Chiral two-photon Rabi model: lowest level of a sector

A doublet (σz = ±1, σ₊ = σ₋† = |↑⟩⟨↓|) couples to untruncated oscillators a and b. In units of a's quantum,
H = a†a + b†b + σz + 0.2(a²σ₊ + a†²σ₋) + 0.2(b†²σ₊ + b²σ₋).
Enclose the lowest energy E among the states that H connects to |0,0,↓⟩ (no quanta in a, none in b).

Bounds and percentage ranges are rounded outwards (lower ends down, upper ends up). Gaps, misses and percentage errors come from the printed numbers.

a²σ₊ annihilates |0,0,↓⟩, and b†²σ₊ and a†²σ₋ alternately generate |0,0,↓⟩, |0,2,↑⟩, |2,2,↓⟩, |2,4,↑⟩, |4,4,↓⟩, …. In this chain d(n) = ⟨n|H|n⟩ and β(n) = ⟨n−1|H|n⟩², counting sites from 0.
|2j,2j,↓⟩: d(2j) = 2j + 2j − 1 = 4j − 1, β(2j) = 0.04(2j)(2j−1).
|2j,2j+2,↑⟩: d(2j+1) = 2j + (2j+2) + 1 = 4j + 3, β(2j+1) = 0.04(2j+2)(2j+1).
Thus d = −1, 3, 3, 7, 7, 11, 11, 15, … and β = 0, 0.08, 0.08, 0.48, 0.48, 1.2, 1.2, 2.24, ….

For any weight q > 0, a link can lower the energy by at most qψ(n)² + (β/q)ψ(n−1)², by a completed square. So H ≥ diag R, with R(n) = d(n) − q(n) − β(n+1)/q(n+1) and q(0) = 0. The weights q(2j) = 1.6(2j) and q(2j+1) = 1.6(2j+2) give
R(2j) = 4j − 1 − 1.6(2j) − 0.025(2j+1) = 0.75j − 1.025,
R(2j+1) = 4j + 3 − 1.6(2j+2) − 0.025(2j+1) = 0.75j − 0.225.
So R = −1.025, −0.225, −0.275, 0.525, 0.475, … and E ≥ R(0) = −1.025.

Now keep sites 0 to 3 exact. Beyond site 3, R(n) ≥ R(4) = 0.475 ≥ x = −1.0202, so there the pivots of H − x, eliminated inwards by p(n) = d(n) − x − β(n+1)/p(n+1), are at least q(n). From q(4) = 6.4, rounding down:
p(3): 8.0202 − 0.48/6.4 → 7.9452
p(2): 4.0202 − 0.48/7.9452 → 3.9597
p(1): 4.0202 − 0.08/3.9597 → 3.9999
p(0): 0.0202 − 0.08/3.9999 → 0.0001
All are positive, so E ≥ −1.0202. The state ψ = (200, −14, 1) has Σψ² = 40197 and Σdψ² = −40000 + 588 + 3 = −39409, and the links subtract 2(2800√0.08 + 14√0.08) ≥ 1591.8, so ⟨H⟩ ≤ (−39409 − 1591.8)/40197 ≤ −1.0199.

The coupling lowers the level by S = d(0) − E ≈ 0.0200. Each row is a separate certificate, whose pivots keep more digits than the worked ones.
last site kept | lower (pivots) | upper (chain cut there) | gap/S | time
1 | −1.02003 | −1.01990 | 0.0065 | 3 ms
2 | −1.0200014 | −1.0199995 | 9.5e-5 | 4 ms
3 | −1.020001016 | −1.020001001 | 7.5e-7 | 3 ms

The bound −1.025 misses by 25% of S, of which 80% is ⟨R⟩ − R(0) and 20% the dropped squares. Uncertified, ⟨a†a⟩ ≈ 5.11e-5, ⟨b†b⟩ ≈ 0.0100 and ⟨σz⟩ ≈ −0.990.

Second-order perturbation theory about site 0 gives −1 − 0.08/4 ≈ −1.0200000, which is too high by 0.0050% to 0.0051% of S. Fourth order adds (0.08/4²)(0.08/4 − 0.08/4) ≈ 0, and the sum, −1.0200000, is too high by 0.0050% to 0.0051% of S.

With the couplings scaled by λ, new round weights, and the miss and S taken from each row's upper bound:
λ | bound from the least R | E | its miss/S
0.25 | −1.002000 | [−1.001251, −1.001249] | 60%
0.5 | −1.00625 | [−1.00501, −1.00500] | 25%
1.5 | −1.0563 | [−1.0451, −1.0450] | 25%
2 | −1.1000 | [−1.0801, −1.0800] | 25%
3 | −1.2250 | [−1.1809, −1.1808] | 24%